Where are the electrons of Bi²⁶⁺?

The bismuth ion Bi²⁶⁺ has 57 electrons and a fixed nucleus, with H = Σᵢ(−½∇ᵢ² − 83/rᵢ) + W (continuum, nonrelativistic, atomic units), where W sums 1/rᵢⱼ over 1596 pairs. Let n count the electrons within R of the nucleus. Bound ⟨n⟩ in an exact ground state, of energy E, for R = 0.024, 0.084, 0.23, 0.44 and 0.7 bohr.

Bounds are rounded outwards (lower ones down, upper ones up). The gap and percentages come from the printed numbers.

The Hartree–Fock determinant [Kr] 4d¹⁰ 4f¹¹ ⁴I° gives E ≤ −19801. So for any number t, a lower bound L on H + tn gives, in the ground state, t⟨n⟩ ≥ L − E ≥ L + 19801. Smearing the 57 electrons to Gaussians of width s lowers their repulsion, and their difference from a screening charge (charges q shaped like exp(−r²/a²)) has a positive Coulomb energy. Dropping that square gives Onsager's inequality W ≥ Σᵢu(rᵢ) − D, with u(r) = maxₛ[Σq erf(r/√(a² + s²))/r − 1/(√(2π)s)] and D = ΣΣqq′/√(π(a² + a′²)). That leaves independent electrons, whose lowest levels we add up. At t = 0, (q, a) = (1.6, 0.017), (6.1, 0.05), (15.9, 0.13), (33.1, 0.34) gives D ≤ 6101.52 (the unrounded sum of self-energies near 60.1, 297, 776, 1286 and cross terms near 209, 219, 176, 786, 663, 1631). At a few radii, with one term for each Gaussian and the smeared electron's self-energy last, adding the terms as rounded:

r | best s | u(r) | screened charge 83 − ru
0.01 | 0.012 | 81 + 132 + 137 + 110 − 33 = 427 | 78.7
0.02 | 0.015 | 63 + 126 + 136 + 110 − 27 = 408 | 74.8
0.05 | 0.024 | 31.5 + 97.3 + 129.5 + 108.8 − 16.6 = 350.5 | 65.5
0.1 | 0.038 | 16.0 + 59.5 + 111.9 + 106.1 − 10.5 = 283.0 | 54.7
0.2 | 0.064 | 8.0 + 30.5 + 75.5 + 97.0 − 6.2 = 204.8 | 42.0
0.5 | 0.15 | 3.20 + 12.20 + 31.79 + 62.42 − 2.66 = 106.95 | 29.5
1 | 0.38 | 1.60 + 6.10 + 15.89 + 32.92 − 1.05 = 55.46 | 27.5

Lower bounds on the filled levels of −½∇² − 83/r + u are 1s² −3033.98, 2s² −541.91, 2p⁶ −524.97, 3s² −153.23, 3p⁶ −144.85, 3d¹⁰ −128.83, 4s² −55.83, 4p⁶ −52.00, 4d¹⁰ −44.81, 4f¹¹ −35.00, so E ≥ −14022.22 − 6101.52 ≥ −20124. That gap, 323 or 1.6% of the upper bound's size, gets divided by t, so t can't be small, while a large t distorts the atom.

The term tn is a barrier of radius R for t > 0, which bounds the count from below, and a well for t < 0, which bounds it from above. The screening is refitted each time. The table has the best t tried from a round series, and, if that gives information, a smaller and a larger one.

R | t | L | count
0.024 | 700 | −18805 | ≥ 1.4
0.024 | 1500 | −17463 | ≥ 1.5
0.024 | 3000 | −15526 | ≥ 1.4
0.024 | −700 | −21586 | ≤ 2.6
0.024 | −1500 | −23466 | ≤ 2.5
0.024 | −3000 | −27870 | ≤ 2.7
0.084 | 150 | −18688 | ≥ 7.4
0.084 | 300 | −17407 | ≥ 7.9
0.084 | 700 | −14992 | ≥ 6.8
0.084 | −150 | −21728 | ≤ 12.9
0.084 | −300 | −23537 | ≤ 12.5
0.084 | −700 | −29495 | ≤ 13.9
0.23 | 50 | −18767 | ≥ 20.6
0.23 | 100 | −17537 | ≥ 22.6
0.23 | 200 | −15734 | ≥ 20.3
0.23 | −50 | −21620 | ≤ 36.4
0.23 | −100 | −23325 | ≤ 35.3
0.23 | −200 | −27352 | ≤ 37.8
0.44 | 20 | −19244 | ≥ 27.8
0.44 | 50 | −18148 | ≥ 33.0
0.44 | 100 | −16620 | ≥ 31.8
0.44 | −70 | −23765 | ≤ 56.7
0.44 | −150 | −28199 | ≤ 56.0
0.44 | −300 | −36649 | ≤ 56.2
0.7 | 20 | −19035 | ≥ 38.3
0.7 | 50 | −17709 | ≥ 41.8
0.7 | 100 | −16167 | ≥ 36.3
0.7 | −700 | −59983 | ≤ 57.5 (no information)

For the barrier of height 1500 and radius 0.024, (q, a) = (1.5, 0.02), (6, 0.055), (15.6, 0.13), (33.7, 0.34) gives D ≤ 5967.50 and, per electron, the lower bounds 1s² −2028.27, 2p⁶ −483.94, 2s² −459.10, 3s² −135.56, 3p⁶ −134.74, 3d¹⁰ −130.39, 4s² −50.95, 4p⁶ −49.12, 4d¹⁰ −45.02, 4f¹¹ −35.13, so H + tn ≥ −11495.09 − 5967.50 ≥ −17463. Hence ⟨n⟩ ≥ (−17463 + 19801)/1500 ≥ 1.5.

For the well of depth 1500 and radius 0.024, (q, a) = (2, 0.016), (5.4, 0.043), (16.1, 0.12), (33.5, 0.34) gives D ≤ 6389.82 and, per electron, the lower bounds 1s² −4201.01, 2p⁶ −610.89, 2s² −591.46, 3p⁶ −163.43, 3s² −162.78, 3d¹⁰ −125.19, 4s² −58.07, 4p⁶ −56.62, 4d¹⁰ −43.68, 4f¹¹ −34.08, so H + tn ≥ −17075.86 − 6389.82 ≥ −23466. Hence ⟨n⟩ ≤ (−23466 + 19801)/(−1500) ≤ 2.5.

Taking the best rows, and that the count lies between 0 and 57:

R | subshells with ⟨r⟩ < R | determinant's count | certified count | enclosed charge 83 − ⟨n⟩
0.024 | 1s | 2.0 | 1.5 to 2.5 | 80.5 to 81.5
0.084 | 1s 2s 2p | 10.0 | 7.9 to 12.5 | 70.5 to 75.1
0.23 | 1s 2s 2p 3s 3p 3d | 28.0 | 22.6 to 35.3 | 47.7 to 60.4
0.44 | 1s 2s 2p 3s 3p 3d 4s 4p 4d 4f | 46.1 | 33.0 to 56.0 | 27.0 to 50.0
0.7 | 1s 2s 2p 3s 3p 3d 4s 4p 4d 4f | 56.0 | 41.8 to 57.0 | 26.0 to 41.2

The intervals span 50%, 46%, 45%, 50% and 27% of the determinant's counts. On average at most 15.2 electrons lie beyond 0.7 bohr.